Where Temple's bound loses for ¹A₁′, ³E₁′ and ¹E₁′ in H₅³⁺ (regular pentagon, R = 3 bohr)

Two electrons move in the continuum around fixed nuclei: H(1), H(2), H(3), H(4) and H(5) go round a regular pentagon of side R, where R = 3. In atomic units Ĥ = h₁ + h₂ + 1/r₁₂, with h = −∇²/2 − 1/r_H(1) − 1/r_H(2) − 1/r_H(3) − 1/r_H(4) − 1/r_H(5). Energies omit the nuclear repulsion, 5·1/3 + 5·1/4.854 ≈ 2.697. The point group is D5h, with H(1) at (2.55, 0, 0) and the others placed by symmetry. In each of the sectors ¹A₁′ (totally symmetric), ³E₁′ (transforming like x) and ¹E₁′, the levels are E₀ ≤ E₁ ≤ …, with each multiplet counted once. How is a trial function's residual spread over kinetic energy, and what does weighting it gain?

Bounds are rounded outwards (lower ones and ρ down, upper ones up), and gaps and percentages come from the printed numbers. Gaps, w and w·m are rounded up, and shares of ‖r‖² down.

Certified lower bounds on the levels of h include −1.7764 (1a₁′), −1.6028 (1e₁′), −1.3628 (1e₂′) and −1.1068 (2a₁′). Their sums bound the levels of Ĥ, as the repulsion is positive. Bazley's projection, 1/r₁₂ ≥ (Q r₁₂ Q)⁻¹ with Q spanned by the pairs of 32 orbitals, restores part of it:

sector | some low configurations without repulsion | Bazley's E₀ ≥ | Bazley's E₁ ≥
¹A₁′ | (1a₁′)² −3.5528, (1e₁′)² −3.2056, 1a₁′ 2a₁′ −2.8832 | −3.2204 | −2.8176
³E₁′ | 1a₁′ 1e₁′ −3.3792, 1e₁′ 1e₂′ −2.9656, 1e₁′ 2a₁′ −2.7096 | −3.1222 | −2.6735
¹E₁′ | 1a₁′ 1e₁′ −3.3792, 1e₁′ 1e₂′ −2.9656, (1e₂′)² −2.7256 | −2.9806 | −2.6296

For a normalized ψ of K symmetrized correlated Gaussians, λ = ⟨Ĥ⟩ is an upper bound and r = (Ĥ − λ)ψ is the residual. If λ < ρ ≤ E₁, then (Ĥ − E₀)(Ĥ − ρ) ≥ 0, which gives Temple's E₀ ≥ λ − ‖r‖²/(ρ − λ). Even with half its kinetic energy, h is certified to stay above −2.6. So with T the electrons' kinetic energy and any s > 0, Ĥ + c ≥ (T + s)/2 for c = 5.2 + s/2. Dividing the product by Ĥ + c discounts the residual's short wavelengths, and gives the weighted bound E₀ ≥ λ − μ(ρ + c)/(ρ − λ) for a certified μ ≥ 2⟨r|(T + s)⁻¹|r⟩. Both norms are rounded up far enough to cover the rounding of λ.

Both norms come from m(t) = ⟨r|exp(−tT)|r⟩, in which kinetic energies above about 1/t are damped: ‖r‖² = m(0), and μ must be at least 2∫exp(−st)m(t)dt over t > 0. That integrand is convex, so trapezoids overestimate it, and any μ ≥ Σ w·m will do. The weight w is exp(−st) times the lengths of the intervals beside t, with 2/s for the unbounded one. Each sector's first table has m for several bases, and that sum for the largest, all rounded up. Its second compares some smaller bases' gaps with their error, estimated by the height δ of their λ above the best one.

¹A₁′ has ρ = −2.818, s = 1 and c = 5.7:

t | m, K = 8 | m, K = 32 | m, K = 128 | w | w·m
0 | 0.219 | 0.0483 | 0.00710 | 2.00×10⁻⁵ | 1.42×10⁻⁷
2×10⁻⁵ | not computed | not computed | 0.000497 | 0.000100 | 4.97×10⁻⁸
0.0001 | not computed | 0.0145 | 0.000178 | 0.000480 | 8.55×10⁻⁸
0.0005 | not computed | 0.00499 | 5.89×10⁻⁵ | 0.00190 | 1.12×10⁻⁷
0.002 | 0.0759 | 0.00198 | 2.27×10⁻⁵ | 0.00949 | 2.16×10⁻⁷
0.01 | 0.0266 | 0.000653 | 6.47×10⁻⁶ | 0.0476 | 3.08×10⁻⁷
0.05 | 0.00780 | 0.000187 | 1.82×10⁻⁶ | 0.181 | 3.30×10⁻⁷
0.2 | 0.00212 | 4.68×10⁻⁵ | 4.44×10⁻⁷ | 0.778 | 3.46×10⁻⁷
1 | 0.000324 | 4.49×10⁻⁶ | 3.82×10⁻⁸ | 1.04 | 3.98×10⁻⁸

The sum is at most 1.63×10⁻⁶. With μ = 1.64×10⁻⁶ and λ = −3.2165629 the gap is 1.64×10⁻⁶·2.882/0.3985629 ≤ 0.0000119, against Temple's 0.00710/0.3985629 ≤ 0.0179. So E₀ ∈ [−3.2165748, −3.2165629].

K | λ | δ | ‖r‖² | μ | Temple gap/δ | weighted gap/δ
1 | −3.143 | 0.0736 | 0.542 | 0.124 | 23 | 15
2 | −3.188 | 0.0286 | 0.450 | 0.0464 | 43 | 13
8 | −3.2138 | 0.00276 | 0.219 | 0.00585 | 200 | 15
16 | −3.21615 | 0.000413 | 0.105 | 0.000980 | 639 | 17

³E₁′ has ρ = −2.674, s = 1 and c = 5.7:

t | m, K = 8 | m, K = 32 | m, K = 128 | w | w·m
0 | 0.204 | 0.0635 | 0.00956 | 2.00×10⁻⁵ | 1.92×10⁻⁷
2×10⁻⁵ | not computed | not computed | 0.000871 | 0.000100 | 8.71×10⁻⁸
0.0001 | not computed | not computed | 0.000348 | 0.000480 | 1.68×10⁻⁷
0.0005 | not computed | 0.00760 | 0.000113 | 0.00190 | 2.15×10⁻⁷
0.002 | 0.0604 | 0.00304 | 4.08×10⁻⁵ | 0.00949 | 3.88×10⁻⁷
0.01 | 0.0269 | 0.00116 | 1.48×10⁻⁵ | 0.0476 | 7.05×10⁻⁷
0.05 | 0.0105 | 0.000360 | 5.39×10⁻⁶ | 0.181 | 9.76×10⁻⁷
0.2 | 0.00310 | 0.000102 | 1.45×10⁻⁶ | 0.778 | 1.13×10⁻⁶
1 | 0.000433 | 8.95×10⁻⁶ | 1.10×10⁻⁷ | 1.04 | 1.15×10⁻⁷

The sum is at most 3.98×10⁻⁶. With μ = 3.98×10⁻⁶ and λ = −3.1204734 the gap is 3.98×10⁻⁶·3.026/0.4464734 ≤ 0.0000270, against Temple's 0.00956/0.4464734 ≤ 0.0215. So E₀ ∈ [−3.1205004, −3.1204734].

K | λ | δ | ‖r‖² | μ | Temple gap/δ | weighted gap/δ
1 | −3.004 | 0.116 | 0.618 | 0.159 | 16 | 13
2 | −3.082 | 0.0385 | 0.549 | 0.0616 | 35 | 12
4 | −3.106 | 0.0145 | 0.396 | 0.0247 | 63 | 12
8 | −3.1169 | 0.00357 | 0.204 | 0.00702 | 129 | 13
32 | −3.12035 | 0.000123 | 0.0635 | 0.000285 | 1157 | 16

¹E₁′ has ρ = −2.63, s = 1 and c = 5.7:

t | m, K = 8 | m, K = 32 | m, K = 128 | w | w·m
0 | 0.351 | 0.0941 | 0.0174 | 2.00×10⁻⁵ | 3.48×10⁻⁷
2×10⁻⁵ | not computed | not computed | 0.00356 | 0.000100 | 3.56×10⁻⁷
0.0001 | not computed | not computed | 0.00112 | 0.000480 | 5.38×10⁻⁷
0.0005 | not computed | 0.0237 | 0.000322 | 0.00190 | 6.12×10⁻⁷
0.002 | 0.183 | 0.00988 | 0.000117 | 0.00949 | 1.12×10⁻⁶
0.01 | 0.0843 | 0.00309 | 3.97×10⁻⁵ | 0.0476 | 1.89×10⁻⁶
0.05 | 0.0252 | 0.000804 | 1.30×10⁻⁵ | 0.181 | 2.36×10⁻⁶
0.2 | 0.00637 | 0.000214 | 3.32×10⁻⁶ | 0.778 | 2.59×10⁻⁶
1 | 0.000803 | 2.05×10⁻⁵ | 2.40×10⁻⁷ | 1.04 | 2.50×10⁻⁷

The sum is at most 1.01×10⁻⁵. With μ = 1.01×10⁻⁵ and λ = −2.9724371 the gap is 1.01×10⁻⁵·3.07/0.3424371 ≤ 0.0000906, against Temple's 0.0174/0.3424371 ≤ 0.0509. So E₀ ∈ [−2.9725277, −2.9724371].

K | λ | δ | ‖r‖² | μ | Temple gap/δ | weighted gap/δ
1 | −2.856 | 0.116 | 0.619 | 0.168 | 24 | 20
2 | −2.905 | 0.0674 | 0.509 | 0.0847 | 27 | 14
4 | −2.943 | 0.0294 | 0.475 | 0.0497 | 52 | 17
16 | −2.9705 | 0.00194 | 0.191 | 0.00389 | 289 | 18
32 | −2.97216 | 0.000277 | 0.0941 | 0.000667 | 993 | 22

At most 2.72 m(t) of ‖r‖² can lie at kinetic energies T < 1/t, so the rest lies higher. That share is shown for the largest basis, using a lower bound on its ‖r‖². The table also gives the factors by which the error and the two norms fall as K grows, and the enclosure's width relative to the ionization energy (the ion's ground energy, from a separate trial function, less this level's upper bound: −1.776 + 3.216 = 1.440 for ¹A₁′, −1.776 + 3.120 = 1.344 for ³E₁′, −1.776 + 2.972 = 1.196 for ¹E₁′).

sector | share of ‖r‖² | K | δ falls by | μ by | ‖r‖² by | width | seconds for the largest basis
¹A₁′ | 1 − 2.72·0.000497/0.00709 ≥ 80% at T > 50000 | 2 → 16 | 69 | 47 | 4.3 | 0.00083% | 72
³E₁′ | 1 − 2.72·0.000871/0.00955 ≥ 75% at T > 50000 | 4 → 32 | 118 | 87 | 6.2 | 0.0020% | 71
¹E₁′ | 1 − 2.72·0.00112/0.0173 ≥ 82% at T > 10000 | 4 → 32 | 106 | 75 | 5.0 | 0.0076% | 71